Closed-walk bounds for the Γ-matrix Kitaev model on a four-coordinated tetragonal net, K = (3, 3, 2)

Spins 3/2, each with five anticommuting Hermitian matrices Γ that square to 1, sit on an infinite four-coordinated tetragonal net. Its 3D cell has eight sites (A1 to A8), and A8(0,1,1) is A8 shifted by (0,1,1) cells. Each cell's 16 bonds form three symmetry classes:
class 1, K₁ = 3: A1–A2, A1–A3, A2–A5, A3–A5, A4–A6, A4–A8, A6–A7, A7–A8 (making squares)
class 2, K₂ = 3: A1–A4, A2–A8(0,1,1), A3–A6(1,1,1), A5–A7(0,1,0) (making dimers)
class 3, K₃ = 2: A1–A5(0,−1,0), A2–A3(−1,0,0), A4–A7(0,1,0), A6–A8(−1,0,0) (making dimers)
A site uses a different Γ for each of its bonds in H = Σ K ΓᵢΓⱼ. Bound the ground-state energy per site, e, without assuming a flux sector.

Bounds are rounded outwards (lower ones down, upper ones up), and a tiny safety margin can shift even round values. Gaps come from the printed bounds.

Kitaev's mapping turns H into free Majorana fermions with conserved bond signs uᵢⱼ = −uⱼᵢ = ±1. For the best signs, e = −⟨|ε|⟩/2, averaged over the eigenvalues ε of Mᵢⱼ = iKuᵢⱼ. Row sums show |ε| ≤ 11. The moments μₙ = ⟨εⁿ⟩ count closed walks, and odd loops cancel against their reverses. Let w₁, w₂, w₃, w₄, w₅, w₆ be the mean product of iu around these loops, from −1 (π flux) to 1:
w₁: A1–A2–A5–A3, two squares a cell
w₂: A1–A2–A5–A7(0,1,0)–A4–A6–A7–A5(0,−1,0), eight octagons a cell
w₃: A1–A2–A5–A7(0,1,0)–A4–A8–A7–A5(0,−1,0), eight octagons a cell
w₄: A1–A2–A8(0,1,1)–A6(1,1,1)–A3–A5–A7(0,1,0)–A4, four octagons a cell
w₅: A1–A3–A2(1,0,0)–A1(1,0,0)–A4(1,0,0)–A6(1,0,0)–A8–A4, four octagons a cell
w₆: A1–A3–A2(1,0,0)–A1(1,0,0)–A5(1,−1,0)–A2(1,−1,0)–A3(0,−1,0)–A5(0,−1,0), two octagons a cell
With ΣK² = 31 at A1,
  μ₂ = 31
  μ₄ = 1663 + 162w₁
  μ₆ = 105283 + 21384w₁
  μ₈ = 7258369 + 2221344w₁ + 46656w₂ + 46656w₃ + 23328w₄ + 23328w₅ + 5184w₆

Cauchy–Schwarz gives e ≥ −√μ₂/2 ≥ −2.7839. An even polynomial that touches t = |ε| from above at 3 and 8 uses more:
  83520 + 13465t² − 170t⁴ + t⁶ − 63888t = (t − 3)²(t − 8)²(145 + 22t + t²) ≥ 0.
Averaging gives 63888⟨|ε|⟩ ≤ 323508 − 6156w₁, which is at most 329664, at w₁ = −1. So e ≥ −3434/1331 > −2.5801.

For a trial sector, take u = 1 along each bond as listed, but −1 on A2–A5, A3–A6(1,1,1) and A2–A3(−1,0,0), repeated in every cell. Then w₁ = −1, w₂ = 1, w₃ = −1, w₄ = −1, w₅ = −1 and w₆ = −1, and this sector has μ₄ = 1501 and μ₆ = 83899. Hölder's inequality gives e ≤ −√(μ₂³/μ₄)/2 ≤ −2.2275, and polynomials under |ε| of degree 8, 12 and 32 give −2.4343, −2.4909 and −2.5305. An uncertified band sum is −2.5333.

Any even polynomial above |ε| on [0, 11] bounds e from below once every loop is given its worst flux. A linear program picks one of each degree, and Sturm's theorem checks it. The last two columns describe the uncertified optimum, and like the gap they use the loop relations.
degree | loop types | e ≥ | with loop relations | relative gap to −2.5305 | touches at t | w₁, w₂, w₃, w₄
2 | 0 | −2.7839 | −2.7839 | 10% | 5.6 | –
4 | 1 | −2.6876 | −2.6876 | 6.2% | 5.0, 11.0 | −1
6 | 1 | −2.5739 | −2.5739 | 1.7% | 3.3, 7.6 | −1
8 | 6 | −2.5710 | −2.5654 | 1.4% | 3.2, 7.5, 11.0 | −1, 1, −1, −1
10 | 12 | −2.5499 | −2.5462 | 0.62% | 2.5, 5.7, 8.0 | −1, 1, −1, −1
12 | 41 | −2.5499 | −2.5442 | 0.54% | 2.4, 5.5, 7.9, 11.0 | −1, 1, −1, −1
14 | 212 | −2.5499 | −2.5391 | 0.34% | 2.2, 4.8, 7.2, 8.2 | −0.99, 0.99, −0.98, −0.99
Loops of types 1 and 2 merge into one of type 3, whose sign is their product. That relation requires −w₁ − w₂ − w₃ ≤ 1. Without the relations, the optimum at degree 8 has w₁ = −1, w₂ = −1 and w₃ = −1, which makes the left side 3.

The best lower bound is the table's entry for degree 14 with loop relations, from a separate polynomial that isn't printed. So −2.5391 ≤ e ≤ −2.5305. At degree 14 with the loop relations, w₁ ≥ −0.82 would force e ≥ −2.5300, so over 91% of those squares have π flux. The 0.0086 between the bounds is too wide for this energy argument to fix the sign of w₂ or w₃. Only w₁, w₂ and w₃ were tested in this way.